Heat-bath dynamics of the paths of a 3-state Markov chain

A doubly infinite sequence of the letters a, b, c is a stationary Markov chain, whose transition matrix is [[2,1,1], [2,1,1], [2,2,0]]/4. At rate 1 each site is redrawn given all the others. Bound the generator's gap Δ in equilibrium.

All bounds are rounded outwards (lower ones down, upper ones up). The percentage width comes from the printed bounds, as does the percentage after “at least”, which is rounded down.

Minus the generator is H = Σhᵢ, with projectors hᵢ = 1 − (conditional average over site i). In each context, with a dot for that site, the odds of a:b:c are
2:1:1 in a·a b·a
2:1:2 in a·b b·b
2:1:0 in a·c b·c
1:1:0 in c·a c·b c·c
The moves connect all fillings of 2 or more sites, so only constants are invariant.

Path coupling gives Δ ≥ κ if a one-site difference between two copies always heals faster, by κ, than it spreads. The same update rule extends to forbidden configurations, so the copies may pass through those. The difference heals at rate 1, and spreads at the total variation by which it shifts a neighbour's law. When the site beyond is a, b, c, that is:
difference | left | right | worst total
a/b | 3/20, 3/20, 0 | 0, 0, 0 | 3/20
a/c | 1/4, 1/4, 0 | 1/4, 2/5, 1/6 | 13/20
b/c | 2/5, 2/5, 0 | 1/4, 2/5, 1/6 | 4/5
So κ = 1 − 4/5 = 1/5.

H² is H plus anticommutators, and only nearby ones can be negative. They obey {hᵢ,hⱼ} ≥ −c(hᵢ + hⱼ), with c the largest canonical correlation below 1 between the two sites, given the rest. The leading cases, one for each nonzero value:
context | joint weights | c²
a··a | [[4,2,2], [2,1,1], [2,2,0]] | 1/10
a··b | [[4,2,4], [2,1,2], [2,2,0]] | 29/200
a··c | [[4,2,0], [2,1,0], [2,2,0]] | 1/40
So c ≤ 0.381: H² ≥ (1 − 2c)H gives Δ ≥ 0.238.

The transfer matrix on a, b, c is [[2,1,1], [2,1,1], [2,2,0]]/4. From (4x + 1)x(x − 1) = 0 its top eigenvalue is 1, with left vector (5, 3, 2) and right (1, 1, 1). So P(aa) = 1/4, P(ab) = 1/8, P(ac) = 1/8, P(ba) = 3/20, P(bb) = 3/40, P(bc) = 3/40, P(ca) = 1/10, P(cb) = 1/10.

Upper bounds. A test function Σₓe^(ikx)uₓ gives Δ ≤ f/S, its Dirichlet form over its variance, per site. Below, [w] is 1 where the string w occurs and 0 elsewhere. For u = [c] at k = π, f sums probability × rate × |change|² over one direction of each move that contributes: (c→a)a 1/10 × 1/2 × 1; (c→a)b 1/10 × 2/5 × 1; (c→b)a 1/10 × 1/4 × 1; (c→b)b 1/10 × 1/5 × 1. S is the Fourier sum of the covariances at all distances. The best few distinct bounds from each length of string, with k the best multiple of π/2 or π/3 for each u:
u | mean | covariance at distance 0, 1, … | k | S | f | Δ ≤
[b] | 3/10 | 21/100, −3/200, 3/800 | π | 1/4 | 119/600 | 119/150
[c] | 1/5 | 4/25, −1/25, 1/100 | π | 4/15 | 27/200 | 81/160
[a] − [c] | 3/10 | 61/100, −13/200, 13/800 | π | 47/60 | 67/120 | 67/94
[b] − [c] | 1/10 | 49/100, −11/100, 11/400 | π | 47/60 | 127/300 | 127/235
[ac] | 1/8 | 7/64, −1/64, 0 | π | 9/64 | 25/192 | 25/27
[cb] | 1/10 | 9/100, −1/100, 1/400 | π | 7/60 | 11/100 | 33/35
[aaa] | 1/8 | 7/64, 3/64, 1/64 | 0 | 15/64 | 41/120 | 328/225
[acb] | 1/16 | 15/256, −1/256, −1/256 | π | 15/256 | 161/1920 | 322/225
Optimizing u on 2, 3, 4, 5, 6 sites (5, 14, 38, 104, 284 parameters, 0.4 s) gives Δ ≤ 0.4866, 0.478906, 0.478878, 0.478877, 0.478877 at k = π.

Lower bounds. Let εₘ be the least nonzero level of m consecutive terms with the worst fixed boundary. Terms more than 1 apart commute, so their products are ≥ 0, and ‖h‖ ≤ 1. Squaring the block and adding its translates, as Knabe did, then gives Δ ≥ (mεₘ − 1)/(m − 1). Gosset and Mozgunov's weights j(m + 1 − j) on the terms give (35/32)(ε₅ − 1/7) at m = 5. A semidefinite program also finds a γ for which H² − γH splits into positive m-term pieces and positive distant products, so Δ ≥ γ.
m | largest matrix | εₘ ≥ | that boundary | Knabe | Gosset–Mozgunov | unknowns in the program | γ | seconds
2 | 8 | 0.6192 | a…b | 0.2384 | 0.2384 | 17 | 0.351 | 0.04
3 | 22 | 0.5632 | a…b | 0.3448 | 0.365 | 178 | 0.4706 | 0.1
4 | 60 | 0.5362 | a…b | 0.3816 | 0.400 | 1470 | 0.478865 | 1
5 | 164 | 0.5207 | a…b | 0.400 | 0.413 | – | not run | 0.1

So 0.478865 ≤ Δ ≤ 0.478877, a width of 0.0025% of the upper bound. The level ε₅ exceeds Δ by at least 8.7%.